Kerr modes with frequency doubling on two triangles that share a side

The a are boson annihilation operators, with no limit on the numbers n = a†a. Enclose the lowest eigenvalue E₀ of
  (a) H = −8a₂†a₂ − 8a₃†a₃ + 2a₁†²a₁² + 3a₂†²a₂² + 3a₃†²a₃² + 2a₄†²a₄² − (12a₁² + 3a₂² + 3a₃² + 12a₄² + a₂†²a₁ + a₃†²a₁ + 6a₃†²a₂ + a₄†²a₂ + a₄†²a₃ + h.c.)
  (b) H = 6a₁†a₁ + 4a₂†a₂ − 8a₃†a₃ − 8a₄†a₄ + a₁†²a₁² + 2a₂†²a₂² + 2a₃†²a₃² + 3a₄†²a₄² − (2a₁² + 3a₂² + 2a₃² + 2a₄² + 2a₂†²a₁ + 2a₃†²a₁ + 6a₃†²a₂ + 2a₄†²a₂ + 3a₄†²a₃ + h.c.)
  (c) H = −4a₁†a₁ + 4a₂†a₂ + 4a₃†a₃ − 4a₄†a₄ + 3a₁†²a₁² + 3a₂†²a₂² + 3a₃†²a₃² + 3a₄†²a₄² − (4a₁² + 4a₄² + 4a₂†²a₁ + 4a₃†²a₁ + a₃†²a₂ + 4a₄†²a₂ + 4a₄†²a₃ + h.c.)
  (d) H = −8a₁†a₁ − 2a₂†a₂ − 2a₃†a₃ − 8a₄†a₄ + 2a₁†²a₁² + a₂†²a₂² + a₃†²a₃² + 2a₄†²a₄² − (12a₁² + 4a₂² + 4a₃² + 12a₄² + a₂†²a₁ + a₃†²a₁ + a₃†²a₂ + a₄†²a₂ + a₄†²a₃ + h.c.)

Bounds are rounded outwards (lower ones down, upper ones up). Percentages come from the rounded numbers as printed.

(a) With |A|² = A†A, put each term that changes the n's into a square:
  (1/2)|2a₁ − a₂²|² = 2a₁†a₁ + (1/2)a₂†²a₂² − (a₂†²a₁ + h.c.)
  (1/4)|4a₁ − a₃²|² = 4a₁†a₁ + (1/4)a₃†²a₃² − (a₃†²a₁ + h.c.)
  2|3a₂ − a₃²|² = 18a₂†a₂ + 2a₃†²a₃² − (6a₃†²a₂ + h.c.)
  (1/3)|3a₂ − a₄²|² = 3a₂†a₂ + (1/3)a₄†²a₄² − (a₄†²a₂ + h.c.)
  (1/3)|3a₃ − a₄²|² = 3a₃†a₃ + (1/3)a₄†²a₄² − (a₄†²a₃ + h.c.)
  (3/2)|−8 + a₁²|² = 96 + (3/2)a₁†²a₁² − (12a₁² + h.c.)
  (3/7)|−7 + a₂²|² = 21 + (3/7)a₂†²a₂² − (3a₂² + h.c.)
  (3/11)|−11 + a₃²|² = 33 + (3/11)a₃†²a₃² − (3a₃² + h.c.)
  (4/3)|−9 + a₄²|² = 108 + (4/3)a₄†²a₄² − (12a₄² + h.c.)
Since a†²a² = n(n − 1), what is left is −258 and a function of each whole number n:
  (1/2)n₁(n₁ − 1) − 6n₁ ≥ −21, at n₁ = 6
  (29/14)n₂(n₂ − 1) − 29n₂ ≥ −116, at n₂ = 7
  (21/44)n₃(n₃ − 1) − 11n₃ ≥ −69, at n₃ = 12
  nothing on site 4
The squares are nonnegative, so adding all this gives E₀ ≥ −464.

For an upper bound, take coherent states with α = (2.5, 2.5, 3, 3), which replace each a and a† by its α. Then ⟨H⟩ = −8·6.25 − 8·9 + 2·39.0625 + 3·39.0625 + 3·81 + 2·81 − 24·6.25 − 6·6.25 − 6·9 − 24·9 − 2·15.625 − 2·22.5 − 12·22.5 − 2·22.5 − 2·27 = −424.4375.

Hence −464 ≤ E₀ ≤ −424.4375, a gap of 9.3% of the trial energy's depth below the vacuum (at 0).

(b) Take
  (1/2)|4a₁ − a₂²|² = 8a₁†a₁ + (1/2)a₂†²a₂² − (2a₂†²a₁ + h.c.)
  (1/3)|6a₁ − a₃²|² = 12a₁†a₁ + (1/3)a₃†²a₃² − (2a₃†²a₁ + h.c.)
  |6a₂ − a₃²|² = 36a₂†a₂ + a₃†²a₃² − (6a₃†²a₂ + h.c.)
  (2/3)|3a₂ − a₄²|² = 6a₂†a₂ + (2/3)a₄†²a₄² − (2a₄†²a₂ + h.c.)
  (3/2)|2a₃ − a₄²|² = 6a₃†a₃ + (3/2)a₄†²a₄² − (3a₄†²a₃ + h.c.)
  (2/9)|−9 + a₁²|² = 18 + (2/9)a₁†²a₁² − (2a₁² + h.c.)
  (1/4)|−12 + a₂²|² = 36 + (1/4)a₂†²a₂² − (3a₂² + h.c.)
  (1/6)|−12 + a₃²|² = 24 + (1/6)a₃†²a₃² − (2a₃² + h.c.)
  (2/7)|−7 + a₄²|² = 14 + (2/7)a₄†²a₄² − (2a₄² + h.c.)
What is left is −92 and
  (7/9)n₁(n₁ − 1) − 14n₁ ≥ −70, at n₁ = 9
  (5/4)n₂(n₂ − 1) − 38n₂ ≥ −308, at n₂ = 16
  (1/2)n₃(n₃ − 1) − 14n₃ ≥ −105, at n₃ = 14
  (23/42)n₄(n₄ − 1) − 8n₄ ≥ −100/3, at n₄ = 8
So E₀ ≥ −1825/3 ≥ −608.3334.

For an upper bound, take coherent states with α = (3, 3.6, 4.2, 3). Then ⟨H⟩ = 6·9 + 4·12.96 − 8·17.64 − 8·9 + 81 + 2·167.9616 + 2·311.1696 + 3·81 − 4·9 − 6·12.96 − 4·17.64 − 4·9 − 4·38.88 − 4·52.92 − 12·63.504 − 4·32.4 − 6·37.8 = −530.9856.

Hence −608.3334 ≤ E₀ ≤ −530.9856, a gap of 15% of the trial energy's depth below the vacuum (at 0).

(c) Take
  2|2a₁ − a₂²|² = 8a₁†a₁ + 2a₂†²a₂² − (4a₂†²a₁ + h.c.)
  (4/3)|3a₁ − a₃²|² = 12a₁†a₁ + (4/3)a₃†²a₃² − (4a₃†²a₁ + h.c.)
  (1/2)|2a₂ − a₃²|² = 2a₂†a₂ + (1/2)a₃†²a₃² − (a₃†²a₂ + h.c.)
  (4/3)|3a₂ − a₄²|² = 12a₂†a₂ + (4/3)a₄†²a₄² − (4a₄†²a₂ + h.c.)
  |4a₃ − a₄²|² = 16a₃†a₃ + a₄†²a₄² − (4a₄†²a₃ + h.c.)
  (4/5)|−5 + a₁²|² = 20 + (4/5)a₁†²a₁² − (4a₁² + h.c.)
  (4/9)|−9 + a₄²|² = 36 + (4/9)a₄†²a₄² − (4a₄² + h.c.)
What is left is −56 and
  (11/5)n₁(n₁ − 1) − 24n₁ ≥ −78, at n₁ = 6
  n₂(n₂ − 1) − 10n₂ ≥ −30, at n₂ = 5
  (7/6)n₃(n₃ − 1) − 12n₃ ≥ −37, at n₃ = 6
  (2/9)n₄(n₄ − 1) − 4n₄ ≥ −20, at n₄ = 9
So E₀ ≥ −221.

For an upper bound, take coherent states with α = (2.2, 2.2, 2.4, 2.8). Then ⟨H⟩ = −4·4.84 + 4·4.84 + 4·5.76 − 4·7.84 + 3·23.4256 + 3·23.4256 + 3·33.1776 + 3·61.4656 − 8·4.84 − 8·7.84 − 8·10.648 − 8·12.672 − 2·12.672 − 8·17.248 − 8·18.816 = −185.6928.

Hence −221 ≤ E₀ ≤ −185.6928, a gap of 19% of the trial energy's depth below the vacuum (at 0).

(d) Take
  (1/4)|4a₁ − a₂²|² = 4a₁†a₁ + (1/4)a₂†²a₂² − (a₂†²a₁ + h.c.)
  (1/4)|4a₁ − a₃²|² = 4a₁†a₁ + (1/4)a₃†²a₃² − (a₃†²a₁ + h.c.)
  (1/4)|4a₂ − a₃²|² = 4a₂†a₂ + (1/4)a₃†²a₃² − (a₃†²a₂ + h.c.)
  (1/3)|3a₂ − a₄²|² = 3a₂†a₂ + (1/3)a₄†²a₄² − (a₄†²a₂ + h.c.)
  (1/3)|3a₃ − a₄²|² = 3a₃†a₃ + (1/3)a₄†²a₄² − (a₄†²a₃ + h.c.)
  (6/5)|−10 + a₁²|² = 120 + (6/5)a₁†²a₁² − (12a₁² + h.c.)
  (4/11)|−11 + a₂²|² = 44 + (4/11)a₂†²a₂² − (4a₂² + h.c.)
  (1/3)|−12 + a₃²|² = 48 + (1/3)a₃†²a₃² − (4a₃² + h.c.)
  |−12 + a₄²|² = 144 + a₄†²a₄² − (12a₄² + h.c.)
What is left is −356 and
  (4/5)n₁(n₁ − 1) − 16n₁ ≥ −88, at n₁ = 10
  (17/44)n₂(n₂ − 1) − 9n₂ ≥ −57, at n₂ = 12
  (1/6)n₃(n₃ − 1) − 5n₃ ≥ −40, at n₃ = 15
  (1/3)n₄(n₄ − 1) − 8n₄ ≥ −52, at n₄ = 12
So E₀ ≥ −593.

For an upper bound, take coherent states with α = (3, 3.5, 3.5, 3.5). Then ⟨H⟩ = −8·9 − 2·12.25 − 2·12.25 − 8·12.25 + 2·81 + 150.0625 + 150.0625 + 2·150.0625 − 24·9 − 8·12.25 − 8·12.25 − 24·12.25 − 2·36.75 − 2·36.75 − 2·42.875 − 2·42.875 − 2·42.875 = −567.

Hence −593 ≤ E₀ ≤ −567, a gap of 4.6% of the trial energy's depth below the vacuum (at 0).